The low levels of He₂H₆⁹⁺ as a piece of the honeycomb lattice

Nuclei 1–8, of charges 1, 2, 1, 1, 1, 1, 2, 1, are fixed in the xy plane at (0,2), (2,0), (2,2), (3,1), (5,1), (6,0), (6,2) and (8,0), with x in units of 0.4 and y in units of 0.4√3. An electron in ℝ³, at distances r₁, …, r₈ from them, has H = −½Δ − 1/r₁ − 2/r₂ − 1/r₃ − 1/r₄ − 1/r₅ − 1/r₆ − 2/r₇ − 1/r₈ in atomic units. Which levels lie below −4.805, and in what order?

Bounds are rounded outwards (lower ones down, upper ones up). Gaps come from the printed bounds.

The point group C₂h makes the sites within {1,8}, {2,7}, {3,6} and {4,5} equivalent. Its 4 symmetry sectors are named here by a function that belongs to each, about the centroid, (s) being the invariant one. The second level of (s) is called 2(s). One s orbital on each of the 8 sites spans 4×(s) and 4×(x), and the 24 p orbitals span 8×(s), 8×(x), 4×(z) and 4×(xz).

The table gives the distances Rᵢⱼ and, from their unrounded values, the potential of the other charges Zⱼ and ⟨H⟩ (rounded up) in each nucleus's own 1s orbital.
site | to 1 | to 2 | to 3 | to 4 | to 5 | to 6 | to 7 | to 8 | Σ Zⱼ/Rᵢⱼ | 1s energy
1 | 0 | 1.6 | 0.8 | 1.39 | 2.12 | 2.77 | 2.4 | 3.49 | 5.18 | −4.92
2 | 1.6 | 0 | 1.39 | 0.8 | 1.39 | 1.6 | 2.12 | 2.4 | 5.30 | −7.14
3 | 0.8 | 1.39 | 0 | 0.8 | 1.39 | 2.12 | 1.6 | 2.77 | 6.75 | −5.85
4 | 1.39 | 0.8 | 0.8 | 0 | 0.8 | 1.39 | 1.39 | 2.12 | 8.36 | −6.58

By Birman–Schwinger, the levels below −(3.1)²/2 are as many as the eigenvalues above 3.1 of Σ ZᵢPᵢₙ/n, where Zᵢ is site i's charge and Pᵢₙ projects on its shell n of Sturmians (hydrogen orbitals with exponent 3.1) in the inner product of −½Δ + 4.805. Past shell N, replacing 1/n by 0 can only lower that count, and by 1/(N+1) only raise it. The larger count is finite once 10/(N+1) < 3.1, from N = 3 on. Interval arithmetic gives these numbers of levels in each sector, and of states in all:
N | (s) | (x) | (z) | others | states | time
2 | ≥1 | ≥0 | ≥0 | ≥0 | ≥1 | 8 ms
3 | 1–6 | 1–5 | 0–1 | 0–1 | 2–13 | 30 ms
4 | 1–3 | 2 | 0–1 | 0 | 3–6 | 40 ms
6 | 3 | 2 | 1 | 0 | 6 | 0.1 s
So exactly 6 states, not counting spin, lie below −4.805.

Moving the exponent from 3.1 until a count changes encloses each level E.
level | N=4 (0.2 s) | N=6 (0.4 s) | N=10 (3.2 s) | functions | last gap/(−E)
1(s) | [−8.63, −7.69] | [−8.45, −8.28] | [−8.414, −8.387] | 880 | 0.3%
2(s) | [−6.44, −3.98] | [−5.81, −5.15] | [−5.65, −5.54] | 880 | 2%
3(s) | [−5.62, −3.80] | [−5.30, −4.93] | [−5.236, −5.204] | 880 | 0.6%
1(x) | [−7.78, −5.97] | [−7.38, −7.00] | [−7.288, −7.222] | 880 | 0.9%
2(x) | [−6.57, −5.33] | [−6.33, −6.08] | [−6.282, −6.252] | 880 | 0.5%
1(z) | [−5.32, −4.62] | [−5.229, −5.146] | [−5.2180, −5.2134] | 660 | 0.09%
Of 11 pairs of levels in different sectors, these columns order 5, 9 and 10. N = 10 proves 1(s) < 1(x) < 2(x) < 2(s) < (3(s), 1(z), overlapping).

The counts are also what Lehmann's method needs. If (H−λ)(H+4.805) is negative on the span of m independent trial functions of a sector, the top m of its counted levels lie above λ. With Ritz's upper bounds, even-tempered s, p, d and f Gaussians of that symmetry give
1(s) in [−8.403998, −8.403981], 2(s) in [−5.606193, −5.606109] and 3(s) in [−5.22695, −5.22676] (428 functions, 42 s);
1(z) in [−5.21775, −5.21714] (180 functions, 22 s).
Taking the better of each pair of bounds, 1(s) < 1(x) < 2(x) < 2(s) < 3(s) < 1(z).

The first excitation, to 1(x), costs between 1.11 and 1.19.

With all lengths times 0.5, N = 10 gives 1(s) in [−14.017, −14.003], 1(x) in [−10.327, −10.299], 2(x) in [−8.996, −8.978], 2(s) in [−6.768, −6.748], 3(s) in [−6.148, −6.117] and 1(z) in [−7.5502, −7.5475]. So on the way 2(s) crosses 1(z) and 3(s) crosses 1(z).